Quantum bond vibrations in a C₂₂H₁₆ skeleton with one six-membered ring, one seven-membered ring and two eight-membered rings

In a Su–Schrieffer–Heeger model without Coulomb terms, 22 π electrons in all, each of spin ½, move on 22 carbon atoms, bonded along 1–2–3–4–5–6–7–8–9–10–11–12–1, 3–10, 5–22–21–20–19–18–6, 7–13–14–15–16–17–18. The one-electron matrix h has −t on each of the 25 bonds, and each t is the coordinate of its own untruncated oscillator, with the potential (t − 1)²/κ and the quantum ω. In units of an unstrained bond's hopping, κ = 0.4 and ω = 0.2. Enclose the ground energy E, counted from the free oscillators' zero-point energy.

Bounds are rounded outwards (lower ones down, upper ones up), and both terms of a bond's energy are rounded so as to lower it. The tables' gaps come from the printed numbers.

At t = 1, det(x + h) = x²² − 25x²⁰ + 266x¹⁸ − 1579x¹⁶ − 2x¹⁵ + 5756x¹⁴ + 30x¹³ − 13351x¹² − 176x¹¹ + 19714x¹⁰ + 514x⁹ − 17963x⁸ − 780x⁷ + 9377x⁶ + 570x⁵ − 2394x⁴ − 142x³ + 199x² − 10x − 1. The occupied Hückel levels are −2.438, −2.180, −1.873, −1.716, −1.524, −1.404, −1.320, −1.065, −0.793, −0.247, −0.122, which before rounding give −29.366. A Lewis structure that doubles 1–2, 3–4, 5–6, 7–8, 9–10, 11–12, 13–14, 15–16, 17–18, 19–20, 21–22, at t = 1.4, gives E ≤ −11·2.4 = −26.4.

At any geometry the electrons' energy is at least −tr|X|, with X = h − μ, and tr|X| ≤ tr(A + XA⁻¹X)/2 for every matrix A > 0. That is quadratic in the t's, so H lies above a set of softened harmonic oscillators. For μ = 0 and a diagonal A, each atom adds −A/2. A bond gains −ct², with c the mean of 1/A on its two atoms, and its ground energy is −c/(1 − κc) + (ω/2)(√(1 − κc) − 1).
A = 1.9, as in McClelland's bound, gives E ≥ −22·0.95 − 25(0.6667 + 0.0112) = −37.8475. Better, take A = 1.8 on the 16 atoms with two bonds and 2.2 on the six atoms with three bonds:
eleven bonds of type 2–2: c = 5/9, 1 − κc = 7/9, energy −0.7143 − 0.0119
ten bonds of type 2–3: c = 50/99, 1 − κc = 79/99, energy −0.633 − 0.0107
four bonds of type 3–3: c = 5/11, 1 − κc = 9/11, energy −0.5556 − 0.0096
So E ≥ −(16·1.8 + 6·2.2)/2 − 11·0.7262 − 10·0.6437 − 4·0.5652 = −37.686.

From above, relaxing the bonds to t = 1 + κp, with p the bond order, moves the levels to −2.97, −2.68, −2.34, −2.12, −1.89, −1.75, −1.64, −1.33, −1.02, −0.36, −0.19, at an elastic cost of 3.607. From the unrounded levels, that determinant gives E ≤ −32.936, and mixing in states with one phonon and one electron–hole pair gives E ≤ −33.049 (40 ms). The unrounded levels' HOMO–LUMO gap goes from 0.172 to 0.329. The tables give upper minus lower bound relative to the upper bound's gain over Hückel, here 3.683. The choice A = |X|, with μ at the Fermi level, makes the inequality exact at one geometry. At the relaxed one its diagonal is 1.66, 1.61, 1.94, 1.43, 1.92, 1.75, 1.87, 1.58, 1.55, 1.91, 1.62, 1.65, 1.51, 1.60, 1.55, 1.60, 1.53, 1.88, 1.58, 1.60, 1.63, 1.55. The first two rows are worked above, and each later bound is a separate certificate with a full matrix A.
A | E ≥ | gap
a number | −37.8475 | 130%
by number of bonds | −37.686 | 126%
|X| with every t ≈ 1.23 | no bound: the oscillators are unstable | undefined
|X| at the relaxed geometry | −33.706 | 18%
optimized (70 ms) | −33.564 | 14%

At the relaxed geometry the comparison potential touches the true one and is convex, so for classical nuclei that geometry is the global minimum (to 10⁻⁶ in energy). The optimized A leaves frequencies of 0.59 to 0.90 times ω. Against the determinant it loses 0.628, 13% of that in the potential's minimum and 87% in zero-point energy, while the phonon admixture gains 0.113. Uncertified:
bonds | Hückel p | relaxed t | mean t in the lower bound
1–2 | 0.71 | 1.29 | 1.28
1–12 | 0.60 | 1.24 | 1.24
2–3 | 0.55 | 1.22 | 1.23
3–4 | 0.57 | 1.22 | 1.21
3–10 | 0.48 | 1.20 | 1.20
4–5 | 0.57 | 1.25 | 1.24
5–6 | 0.52 | 1.20 | 1.19
5–22 | 0.50 | 1.19 | 1.19
6–7 | 0.35 | 1.12 | 1.17
6–18 | 0.58 | 1.26 | 1.21
7–8 | 0.56 | 1.21 | 1.20
7–13 | 0.64 | 1.28 | 1.24
8–9 | 0.69 | 1.29 | 1.29
9–10 | 0.53 | 1.20 | 1.19
10–11 | 0.57 | 1.23 | 1.24
11–12 | 0.71 | 1.28 | 1.27
13–14 | 0.57 | 1.20 | 1.24
14–15 | 0.70 | 1.31 | 1.26
15–16 | 0.53 | 1.18 | 1.22
16–17 | 0.74 | 1.32 | 1.28
17–18 | 0.46 | 1.16 | 1.20
18–19 | 0.53 | 1.20 | 1.21
19–20 | 0.71 | 1.30 | 1.28
20–21 | 0.56 | 1.21 | 1.22
21–22 | 0.73 | 1.31 | 1.29

one change | range of relaxed t | E ≥, relaxed A | E ≥, optimized A | E ≤ | gap
ω = 0.03 | as above | −33.052 | −33.047 | −32.955 | 2.6%
ω = 0.3 | as above | −34.090 | −33.826 | −33.095 | 20%
ω = 0.5 | as above | −34.859 | −34.308 | −33.174 | 30%
ω = 1 | as above | −36.781 | −35.377 | −33.328 | 52%
κ = 0.1 | 1.03 to 1.08 | −30.480 | −30.454 | −30.287 | 18%
κ = 0.2 | 1.06 to 1.15 | −31.573 | −31.506 | −31.207 | 16%
κ = 0.3 | 1.09 to 1.24 | −32.646 | −32.540 | −32.127 | 15%
κ = 1.2 | 1.30 to 2.08 | unstable | −41.615 | −40.571 | 9.3%
κ = 1.5 | 1.36 to 2.38 | unstable | −44.640 | −43.482 | 8.2%